Onsager's lower bound for Am³⁺

The americium ion Am³⁺ has 92 electrons and a fixed nucleus, with H = Σᵢ(−½∇ᵢ² − 95/rᵢ) + W (continuum, nonrelativistic, atomic units), where W sums 1/rᵢⱼ over 4186 pairs. Bound its lowest energy E by replacing W with a one-electron potential.

Bounds are rounded outwards (lower ones down, upper ones up). Gaps and percentages come from the printed numbers.

The Hartree–Fock determinant [Rn] 5f⁶ ⁷F gives E ≤ −27694. Its repulsion, 10238, is a spherical Hartree energy of 10692 less X = 454 for exchange and self-interaction. Dropping W leaves hydrogenic shells with 2, 8, 18, 32 and 32 electrons, so E ≥ −95²(2/2 + 8/8 + 18/18 + 32/32 + 32/50) = −41876.

Smear each electron into a unit cloud ∝ exp(−|x − xᵢ|²/s²). By Newton's theorem two clouds repel by at most 1/rᵢⱼ, and the 92 clouds minus any screening charge σ have positive Coulomb energy, a square that we drop. If σ is a sum of Gaussians with charges q and radii a,

W ≥ Σᵢu(rᵢ) − D,  u(r) = Σq erf(r/√(a² + s²))/r − 1/(√(2π)s),  D = ΣΣqq′/√(π(a² + a′²)).

The electrons are now independent, so E is at least the sum of the 92 lowest levels of −½∇² − 95/r + u, less D. One Gaussian, with q = 69.3, a = 0.21 and s = 0.057, makes u = 69.3 erf(r/√0.047349)/r − 1/(0.057√(2π)) and D = 69.3²/(0.21√(2π)) ≤ 9123.42. Sturm counts bound the levels from below, per electron: 1s² −4160.98, 2s² −787.11, 2p⁶ −783.94, 3s² −200.27, 3p⁶ −194.53, 3d¹⁰ −182.30, 4s² −61.39, 4p⁶ −56.82, 4d¹⁰ −47.04, 5s² −33.74, 5p⁶ −31.91, 4f¹⁴ −31.24, 5d¹⁰ −28.30, 6s² −23.10, 5f¹² −22.72, so E ≥ −20222.78 − 9123.42 ≥ −29347.

Mean radii run from 0.016 to 1.8, so let each electron take, at each r, the allowed s that makes u largest. Each row refits the parameters (the first four rows start from the later ones), and its gap is measured from −27694.

Gaussians in σ | total charge | allowed widths | E ≥ | gap | gap/X | seconds
1 | 69.3 | 0.057 | −29347 | 1653 | 3.64 | 1
6 | 91.87 | 0.044 | −28687 | 993 | 2.19 | 1
5 | 92.2 | 0.026, 0.095 | −28329 | 635 | 1.40 | 2
6 | 92 | 0.02, 0.054, 0.17 | −28236 | 542 | 1.19 | 2
1 | 68.8 | all | −29048 | 1354 | 2.98 | 0.8
2 | 81.1 | all | −28271 | 577 | 1.27 | 1
3 | 88.9 | all | −28158 | 464 | 1.02 | 3
4 | 90.5 | all | −28138 | 444 | 0.978 | 4
5 | 91.1 | all | −28136 | 442 | 0.974 | 4
6 | 91.9 | all | −28135 | 441 | 0.971 | 4

Of the first row's gap, more Gaussians alone remove 40%, free widths alone 18%, and both 73%.

With the single width 0.044, (q, a) = (0.67, 0.045), (4.6, 0.052), (14.1, 0.096), (32.8, 0.24), (25.6, 0.61), (14.1, 1.4) gives D ≤ 10108.74 and, per electron, the lower bounds 1s² −4076.24, 2s² −730.91, 2p⁶ −720.23, 3s² −189.13, 3p⁶ −180.07, 3d¹⁰ −159.52, 4s² −54.42, 4p⁶ −49.74, 4d¹⁰ −40.01, 4f¹⁴ −25.68, 5s² −19.10, 5p⁶ −17.21, 5d¹⁰ −13.69, 6s² −10.90, 6p⁶ −10.39, 5f⁶ −9.74, so E ≥ −18577.40 − 10108.74 ≥ −28687.

The last row's (q, a) = (1.4, 0.014), (5.1, 0.039), (13.5, 0.096), (31.9, 0.24), (26.5, 0.6), (13.5, 1.3) gives D ≤ 10649.46 (the unrounded sum of self-energies near 55.9, 266, 757, 1692, 467, 55.9 and cross terms near 194, 220, 210, 69.8, 16.4, 750, 755, 254, 59.7, 1880, 664, 158, 1476, 368, 282). At a few radii, with one term for each Gaussian and the smeared electron's self-energy last, adding the terms as rounded:

r | best s | u(r) | screened charge 95 − ru
0.01 | 0.011 | 80 + 139 + 157 + 150 + 50 + 12 − 36 = 552 | 89.5
0.03 | 0.017 | 44 + 116 + 151 + 149 + 50 + 12 − 23 = 499 | 80.0
0.1 | 0.036 | 14.0 + 50.6 + 112.3 + 140.3 + 49.3 + 11.7 − 11.1 = 367.1 | 58.3
0.3 | 0.084 | 4.7 + 17.0 + 45.0 + 96.2 + 45.6 + 11.5 − 4.7 = 215.3 | 30.4
1 | 0.30 | 1.40 + 5.10 + 13.50 + 31.89 + 25.57 + 9.60 − 1.33 = 85.73 | 9.3
3 | 1.2 | 0.47 + 1.70 + 4.50 + 10.63 + 8.82 + 4.43 − 0.33 = 30.22 | 4.3

Its lowest levels, beside those of the bare nucleus:

subshell | electrons | −95²/2n² | level ≥ | running sum
1s | 2 | −4513 | −3976.92 | −7953.84
2s | 2 | −1128 | −700.11 | −9354.06
2p | 6 | −1128 | −679.97 | −13433.88
3s | 2 | −501 | −180.79 | −13795.46
3p | 6 | −501 | −170.49 | −14818.40
3d | 10 | −501 | −150.77 | −16326.10
4s | 2 | −282 | −48.08 | −16422.26
4p | 6 | −282 | −43.17 | −16681.28
4d | 10 | −282 | −33.86 | −17019.88
4f | 14 | −282 | −20.81 | −17311.22
5s | 2 | −181 | −11.69 | −17334.60
5p | 6 | −181 | −9.71 | −17392.86
5d | 10 | −181 | −6.16 | −17454.46
6s | 2 | −125 | −2.72 | −17459.90
6p | 6 | −125 | −2.13 | −17472.68
5f | 6 | −181 | −1.98 | −17484.56

So E ≥ −17484.56 − 10649.46 ≥ −28135, and the gap of 441 is 1.6% of the upper bound's size and 4.3% of the repulsion. Deleting each Gaussian in turn, without refitting, costs 57, 374, 1240, 2641, 674 and 74.

Evaluating each step in the determinant splits the gap (uncertified):

source | first row | last row
smearing | 656 | 190
square: clouds about their spherical mean | 369 | 245
square: that mean minus σ | 507 | 2
the rest: orbital relaxation, mesh and rounding | 121 | 4

The hole energy, u minus the potential of σ, stands in for exchange. Per electron:

orbital | ⟨r⟩ | s there | exchange | hole energy | ratio
1s | 0.016 | 0.012 | −33.5 | −51.3 | 1.5
2s | 0.066 | 0.027 | −14.1 | −24.4 | 1.7
2p | 0.056 | 0.024 | −14.0 | −27.1 | 1.9
3s | 0.16 | 0.050 | −7.29 | −13.2 | 1.8
3p | 0.16 | 0.050 | −7.16 | −13.9 | 1.9
3d | 0.14 | 0.045 | −7.02 | −14.7 | 2.1
4s | 0.35 | 0.097 | −3.97 | −7.19 | 1.8
4p | 0.35 | 0.097 | −3.81 | −7.29 | 1.9
4d | 0.34 | 0.094 | −3.55 | −7.32 | 2.1
4f | 0.33 | 0.091 | −3.13 | −7.24 | 2.3
5s | 0.72 | 0.21 | −1.83 | −3.50 | 1.9
5p | 0.74 | 0.21 | −1.68 | −3.40 | 2.0
5d | 0.82 | 0.24 | −1.35 | −3.06 | 2.3
5f | 1.1 | 0.33 | −0.937 | −2.22 | 2.4
6s | 1.6 | 0.53 | −0.625 | −1.35 | 2.2
6p | 1.8 | 0.61 | −0.496 | −1.20 | 2.4

Summed over the determinant's electrons, hole energies overshoot exchange by 36, 99, 129, 123, 38 and 5.7 in shells n = 1, 2, 3, 4, 5 and 6. The gap is 256 times the 5f orbital's binding energy, 1.72, far too coarse for ionization energies.